Free energy of the spin-½ Heisenberg ferromagnet on the hyperoctagon lattice with two types of bond at T = 3

The infinite hyperoctagon lattice has sites A, B, C and D in each cell (x,y,z). With a bare letter meaning cell 0, the bonds of type 1 are the translates of A–C(1,0,0), A–D(0,0,−1), B–C and B–D; those of type 2 are the translates of A–B and C–D(0,1,0). Each site has Pauli matrices σ = (X, Y, Z), and H is the sum of −σᵢ·σⱼ over bonds of type 1 and −(1/2) σᵢ·σⱼ over bonds of type 2. Bound f = −T ln tr e^(−H/T) per site.

Bounds are rounded outwards (lower ones down, upper ones up). Gaps and their scale Δ come from the printed numbers, and Δ is rounded up.

Cover the lattice with copies of a tile of N sites. The product of their Gibbs states gives Nf ≤ −T ln tr e^(−H_tile/T) + ⟨cut bonds⟩ (Gibbs–Bogoliubov).

The tile 1 = B, 2 = C, 3 = D, 4 = A(0,0,1) has these levels.
total spin 0: 3 − 2√3, 3 + 2√3
total spin 1: 1 − 2√2, 1, 1 + 2√2
total spin 2: −3
The trace is 5e^(1) + 3e^(0.609) + e^(0.155) + 3e^(−1/3) + 3e^(−1.276) + e^(−2.15) ≈ 23.38, and the cut bonds average zero, so f ≤ −2.3639.

These are the bounds from the tiles found to keep the most squared coupling, with times that leave out that search.
N | bonds kept | f ≤ | time
4 | 3 of 6 | −2.3639 | <0.01 s
8 | 7 of 12 | −2.4089 | 0.01 s
12 | 11 of 18 | −2.4239 | 1 s

Now order the sites by z, then y, then x, then letter. Give each a shield, a few earlier sites, and let h be its bonds to earlier sites. By strong subadditivity, f is at least the mean over sites of ⟨h⟩ − T[S(site and shield) − S(shield)]. Each term alone is at least −T ln λmax(R), where R is e^(−h/T) traced over the site.
A has the earlier neighbour D(0,0,−1), and R = 2.277. Its shield then grows by A(−1,0,0), C(0,−1,0), C(1,−1,0), D(1,0,−1), D(1,1,−1).
B has the earlier neighbour A, and R = 2.075. Its shield then grows by A(−1,0,0), C(0,−1,0), D(0,1,−1), D(−1,0,0), D(−1,1,−1).
C has the earlier neighbours B, A(−1,0,0), and R has eigenvalues 2.000, 2.773 (×3). Its shield then grows by D(0,1,−1), D(−1,1,−1), C(−1,0,0), D(0,2,−1).
D has the earlier neighbours B, C(0,−1,0), and R has eigenvalues 2.062, 2.458 (×3). Its shield then grows by D(−1,0,0), D(−1,−1,0), C(1,−1,0), D(0,−1,0).
So −(3/4) ln(2.277 × 2.075 × 2.773 × 2.458) gives f ≥ −2.61. The Markov entropy decomposition instead minimizes that mean over density matrices that agree wherever their images under H's symmetries overlap, with shields grown to k sites. Its gap to the best tiling's f ≤ −2.4239 is given relative to Δ = 0.440, the most that the best lower bound lets f lie below −T ln 2.
k | unknown averages | f ≥ | gap/Δ | time
1 | 4 | −2.5891 | 38% | 0.2 s
2 | 6 | −2.5404 | 26% | 0.2 s
3 | 28 | −2.5214 | 22% | 0.2 s
4 | 100 | −2.5192 | 22% | 0.6 s
5 | 387 | −2.5190 | 22% | 3 s
6 | 1439 | −2.5189 | 22% | 24 s

These are some uncertified averages in the density matrices that attain those bounds, with a dash where none of them holds the sites.
average | k = 1 | k = 2 | k = 6
⟨XX⟩ on A, C(1,0,0) | 0.247 | 0.223 | 0.220
⟨XX⟩ on A, B | 0.181 | 0.179 | 0.135
⟨ZZ⟩ on A, A(−1,0,0) | – | 0.043 | 0.012
⟨ZZ⟩ on D(0,0,−1), A(−1,0,0) | – | 0.094 | 0.005
⟨ZZ⟩ on B, A(−1,0,0) | 0.333 | 0.082 | 0.076
⟨ZZ⟩ on B, C(0,−1,0) | 0.293 | 0.311 | 0.040

For comparison, the high-temperature series −T ln 2 − (27/16)T⁻¹ + (17/16)T⁻² + (225/128)T⁻³ is no bound. It is set beside the bounds on f here.
T | k = 4 ≥ | tiles ≤ | series
12 | −8.451 | −8.425 | −8.450
6 | −4.410 | −4.359 | −4.402
3 | −2.520 | −2.423 | −2.459
3/2 | −1.723 | −1.554 | −1.172
3/4 | −1.427 | −1.184 | 3.286